A sum of squares for six Majorana fermions with six couplings

The γᵢ are Hermitian, with γᵢγⱼ + γⱼγᵢ = 2δᵢⱼ, and act on 8 states, of both fermion parities. A string is a Hermitian product such as iγ₁γ₂, and squares to 1. Enclose the lowest eigenvalue E₀ of
  (a) H = −2iγ₁γ₂ − 2γ₁γ₂γ₄γ₅ − γ₁γ₂γ₄γ₆ + γ₁γ₃γ₄γ₆ + 2γ₂γ₃γ₅γ₆ − γ₂γ₄γ₅γ₆
  (b) H = −iγ₁γ₂ − 3γ₁γ₂γ₄γ₅ − γ₁γ₂γ₄γ₆ + 2γ₁γ₃γ₄γ₆ − 2γ₂γ₃γ₅γ₆ − 2γ₂γ₄γ₅γ₆
  (c) H = −iγ₁γ₂ − γ₁γ₂γ₄γ₅ − γ₁γ₂γ₄γ₆ + γ₁γ₃γ₄γ₆ − γ₂γ₃γ₅γ₆ + γ₂γ₄γ₅γ₆

Bounds are rounded outwards (lower ones down, upper ones up). Unless stated otherwise, percentages come from the rounded numbers as printed.

(a) Giving each term its own lowest eigenvalue, E₀ ≥ −9. The aim is to write the energy as a constant plus squares A†A, whose means cannot be negative. Take
  A₁ = 6γ₁ − γ₆ − 4γ₂γ₄γ₅ − 2γ₂γ₄γ₆ + 2γ₃γ₄γ₆
    A₁†A₁ = 61 − 48γ₁γ₂γ₄γ₅ − 24γ₁γ₂γ₄γ₆ + 24γ₁γ₃γ₄γ₆ − 8γ₂γ₄γ₅γ₆ − 16γ₂γ₃γ₅γ₆
  A₂ = 5γ₂ + 3iγ₁ + 4γ₃γ₅γ₆ − γ₄γ₅γ₆
    A₂†A₂ = 51 − 30iγ₁γ₂ + 40γ₂γ₃γ₅γ₆ − 10γ₂γ₄γ₅γ₆
Let W = 5A₁†A₁ + 8A₂†A₂, and compare it with the energy term by term:
operator | coefficient in W | in 120H
iγ₁γ₂ | 8·(−30) = −240 | −240
γ₁γ₂γ₄γ₅ | 5·(−48) = −240 | −240
γ₁γ₂γ₄γ₆ | 5·(−24) = −120 | −120
γ₁γ₃γ₄γ₆ | 5·24 = 120 | 120
γ₂γ₃γ₅γ₆ | 5·(−16) + 8·40 = 240 | 240
γ₂γ₄γ₅γ₆ | 5·(−8) + 8·(−10) = −120 | −120
1 | 5·61 + 8·51 = 713 | 0
So 120H = W − 713. As ⟨W⟩ ≥ 0, E₀ ≥ −713/120 ≥ −5.9417.

For an upper bound, start from the uniform mixture with iγ₁γ₂ = 1, iγ₄γ₅ = −1. With c = cos θ and s = sin θ, U = exp(iθG/2) has U†PU = cP + i·sPG if P anticommutes with G. Apply U in turn for
  G = γ₁γ₃γ₅γ₆, c₁ = 3/5, s₁ = 4/5
  G = iγ₅γ₆, c₂ = 12/13, s₂ = 5/13
  G = iγ₁γ₆, c₃ = 40/41, s₃ = −9/41
Only products of the fixed strings have nonzero means in the starting state, so ⟨iγ₁γ₂⟩ = c₁c₃ = 24/41, ⟨γ₁γ₂γ₄γ₅⟩ = c₂c₃ = 480/533, ⟨γ₁γ₂γ₄γ₆⟩ = s₂ = 5/13, ⟨γ₁γ₃γ₄γ₆⟩ = −s₁c₂ = −48/65, ⟨γ₂γ₃γ₅γ₆⟩ = −s₁c₃ = −32/41, ⟨γ₂γ₄γ₅γ₆⟩ = −c₂s₃ = 108/533. This gives ⟨H⟩ = −2·(24/41) − 2·(480/533) − 5/13 − 48/65 + 2·(−32/41) − 108/533 = −1201/205 ≤ −5.8585.

Hence −5.9417 ≤ E₀ ≤ −5.8585, a gap of 1.4% of the trial energy's depth below the spectrum's mean (at 0). Numerically (uncertified) E₀ ≈ −5.9191, so the upper bound has 73% of the slack. Of the unrounded lower bound's slack in the ground state, in shares rounded to add up, the squares in turn hold 79%, 21%.

(b) Term by term, E₀ ≥ −11. Take
  A₁ = 4 − 6γ₂γ₄γ₅γ₆ − 5iγ₁γ₄γ₅γ₆
    A₁†A₁ = 77 − 48γ₂γ₄γ₅γ₆ − 60iγ₁γ₂
  A₂ = 3 − 9γ₁γ₂γ₄γ₆ − 4γ₂γ₃ + 4γ₁γ₅ − 6γ₅γ₆ − 4γ₁γ₃γ₄γ₅
    A₂†A₂ = 174 − 54γ₁γ₂γ₄γ₆ − 24γ₁γ₃γ₄γ₅ + 120γ₁γ₃γ₄γ₆ − 72γ₂γ₄γ₅γ₆ − 140γ₁γ₂γ₄γ₅ − 120γ₂γ₃γ₅γ₆ + 32γ₁γ₂γ₃γ₅
  A₃ = 2iγ₁γ₂γ₆ + 2iγ₁γ₃γ₆ + 4iγ₁γ₄γ₆ − 5iγ₂γ₅γ₆ + 3iγ₃γ₅γ₆
    A₃² = 58 − 32γ₁γ₂γ₃γ₅ − 40γ₁γ₂γ₄γ₅ + 24γ₁γ₃γ₄γ₅
Let W = A₁†A₁ + A₂†A₂ + A₃²:
operator | in W | in 60H
iγ₁γ₂ | −60 | −60
γ₁γ₂γ₄γ₅ | −140 − 40 = −180 | −180
γ₁γ₂γ₄γ₆ | −54 | −60
γ₁γ₃γ₄γ₆ | 120 | 120
γ₂γ₃γ₅γ₆ | −120 | −120
γ₂γ₄γ₅γ₆ | −48 − 72 = −120 | −120
γ₁γ₃γ₄γ₅ | −24 + 24 = 0 | 0
γ₁γ₂γ₃γ₅ | 32 − 32 = 0 | 0
1 | 77 + 174 + 58 = 309 | 0
So 60H = W − 309 − 6γ₁γ₂γ₄γ₆. As ⟨W⟩ ≥ 0 and no string's mean exceeds 1 in size, E₀ ≥ (−309 − 6)/60 = −21/4 = −5.25.

For an upper bound, start from the uniform mixture with iγ₁γ₂ = 1, iγ₄γ₅ = −1. Apply U in turn for
  G = iγ₁γ₆, c₁ = 15/17, s₁ = −8/17
  G = iγ₅γ₆, c₂ = 24/25, s₂ = 7/25
Then ⟨iγ₁γ₂⟩ = c₁ = 15/17, ⟨γ₁γ₂γ₄γ₅⟩ = c₁c₂ = 72/85, ⟨γ₁γ₂γ₄γ₆⟩ = c₁s₂ = 21/85, ⟨γ₁γ₃γ₄γ₆⟩ = ⟨γ₂γ₃γ₅γ₆⟩ = 0, ⟨γ₂γ₄γ₅γ₆⟩ = −s₁ = 8/17. This gives ⟨H⟩ = −15/17 − 3·(72/85) − 21/85 − 2·(8/17) = −392/85 ≤ −4.6117.

Hence −5.25 ≤ E₀ ≤ −4.6117, a gap of 14% of the trial energy's depth below the spectrum's mean (at 0). Numerically E₀ ≈ −5.1332, so the upper bound has 82% of the slack. The squares hold 3%, 20%, 36%, and the leftover terms 41%.

(c) Term by term, E₀ ≥ −6. Take
  A₁ = 3γ₁γ₃γ₄γ₆ − γ₁γ₆ − 2iγ₂γ₃γ₄γ₆ − 2γ₁γ₂γ₃γ₅
    A₁†A₁ = 18 − 12iγ₁γ₂ + 12γ₂γ₄γ₅γ₆ − 4γ₂γ₃γ₅γ₆
  A₂ = 5 − 2γ₁γ₂γ₄γ₅ + 10γ₁γ₃γ₄γ₆ − 5γ₂γ₃γ₅γ₆ + 6γ₂γ₃ − γ₅γ₆
    A₂†A₂ = 191 − 120γ₁γ₂γ₄γ₅ + 120γ₁γ₃γ₄γ₆ − 78γ₂γ₃γ₅γ₆ − 4γ₁γ₃γ₄γ₅ − 116γ₁γ₂γ₄γ₆
Let W = 10A₁†A₁ + A₂†A₂:
operator | in W | in 120H
iγ₁γ₂ | 10·(−12) = −120 | −120
γ₁γ₂γ₄γ₅ | −120 | −120
γ₁γ₂γ₄γ₆ | −116 | −120
γ₁γ₃γ₄γ₆ | 120 | 120
γ₂γ₃γ₅γ₆ | 10·(−4) − 78 = −118 | −120
γ₂γ₄γ₅γ₆ | 10·12 = 120 | 120
γ₁γ₃γ₄γ₅ | −4 | 0
1 | 10·18 + 191 = 371 | 0
So 120H = W − 371 − 4γ₁γ₂γ₄γ₆ − 2γ₂γ₃γ₅γ₆ + 4γ₁γ₃γ₄γ₅. Thus E₀ ≥ (−371 − 4 − 2 − 4)/120 = −3.175.

For an upper bound, start from the uniform mixture with iγ₁γ₂ = 1, iγ₄γ₆ = −1. Apply U in turn for
  G = iγ₅γ₆, c₁ = 21/29, s₁ = −20/29
  G = γ₁γ₄γ₅γ₆, c₂ = 12/13, s₂ = 5/13
  G = iγ₂γ₃, c₃ = 24/25, s₃ = −7/25
Then ⟨iγ₁γ₂⟩ = c₂c₃ = 288/325, ⟨γ₁γ₂γ₄γ₅⟩ = −s₁c₂c₃ = 1152/1885, ⟨γ₁γ₂γ₄γ₆⟩ = c₁c₂c₃ = 6048/9425, ⟨γ₁γ₃γ₄γ₆⟩ = c₁c₂s₃ = −1764/9425, ⟨γ₂γ₃γ₅γ₆⟩ = 0, ⟨γ₂γ₄γ₅γ₆⟩ = −s₂c₃ = −24/65. This gives ⟨H⟩ = −288/325 − 1152/1885 − 6048/9425 − 1764/9425 − 24/65 = −876/325 ≤ −2.6953.

Hence −3.175 ≤ E₀ ≤ −2.6953, a gap of 18% of the trial energy's depth below the spectrum's mean (at 0). Numerically E₀ ≈ −3.0642, so the upper bound has 77% of the slack. The squares hold 52%, 15%, and the leftover terms 33%.